Barta's bound for the Heisenberg model on an 8-site fragment of the body-centred cubic lattice

For 8 spins 1/2, H = Σ Sᵢ·Sⱼ over 12 bonds: 1–2, 1–3, 1–4, 2–5, 2–6, 2–7, 3–5, 3–7, 4–6, 4–7, 6–8, 7–8. Bound the lowest energy E with total Sᶻ = 0, and the step from E to the lowest energy with Sᶻ = 1.

Bounds are rounded outwards (lower ones down, upper ones up) unless marked “about”. Errors and the step's range come from the printed bounds.

Rotating the sublattice {1,5,6,7} by π about z (Marshall) makes every exchange element −1/2, so E ≥ min Hψ/ψ for any ψ > 0 on the 70 configurations with 4 spins down. By Lieb–Mattis the ground state has spin (4 − 4)/2 = 0, so E is its energy. If a counts antiparallel bonds, ψ = 1 has Hψ/ψ = 3 − a. As a is at most 12 and averages 12×2×4×4/(8×7) = 48/7, −9 ≤ E ≤ −3.857.

Take ψ = tᵃ with t = 1.29. Exchanging an antiparallel bond's spins adds −½t^(the change in a) to the diagonal energy. The worst configuration at each a:
a | configurations | down spins of the worst | Hψ/ψ
12 | 2 | {1,5,6,7} | −3 − ½(2t⁻³ + 5t⁻⁴ + 4t⁻⁵ + t⁻⁶) ≥ −5.037
9 | 4 | {2,3,4,6} | −1.5 − ½(t³ + t⁻¹ + 3t⁻² + 3t⁻³ + t⁻⁴) ≥ −4.742
8 | 14 | {2,3,6,7} | −1 − ½(2t + 4 + 2t⁻¹) ≥ −5.066
7 | 20 | {3,4,5,6} | −0.5 − ½(t² + 4t + 2) ≥ −4.913
6 | 20 | {1,2,5,6} | −½(t⁶ + 2t + 3) ≥ −5.095
5 | 8 | {1,2,4,6} | 0.5 − ½(t⁴ + 2t³ + 2t²) ≥ −4.696
4 | 2 | {1,2,3,5} | 1 − ½(t⁴ + 2t³ + t²) ≥ −3.364
So E ≥ −5.095. Raising t worsens the row a = 6, and lowering it a = 12. Numerically, those values of a hold 8.8% and 37% of the true state's weight.

For comparison, H is the sum of the stars of 2, 3 and 4 bonds around {1,5,6,7}, with the minima −(2 + 2)/4, −(3 + 2)/4 and −(4 + 2)/4, so E ≥ −1 − 2×1.25 − 1.5 = −5.

The eigenvector certifies −4.76788 ≤ E ≤ −4.76787. Barta's and Rayleigh's bounds, each optimized, with parameters counted after symmetry and errors relative to that upper end:
  tᵃ (1 parameter): −5.064 (6.2%) and −4.687 (1.7%)
  a factor per bond (7 parameters): −4.948 (3.8%) and −4.742 (0.54%)
  + pairs at distance 2 (12 parameters): −4.871 (2.2%) and −4.7600 (0.17%)
  + all pairs (12 parameters): −4.871 (2.2%) and −4.7600 (0.17%)
Rayleigh's best t is about 1.348, and at its unrounded value Barta's bound is about −5.9.

With 3 spins down, such functions give [−4.17, −4.058]. So by them alone the singlet–triplet gap lies between −4.17 + 4.76 = 0.59 and −4.058 + 4.871 = 0.813. That sector's eigenvector certifies [−4.06466, −4.06465], and the two eigenvectors narrow the difference to [0.70321, 0.70323].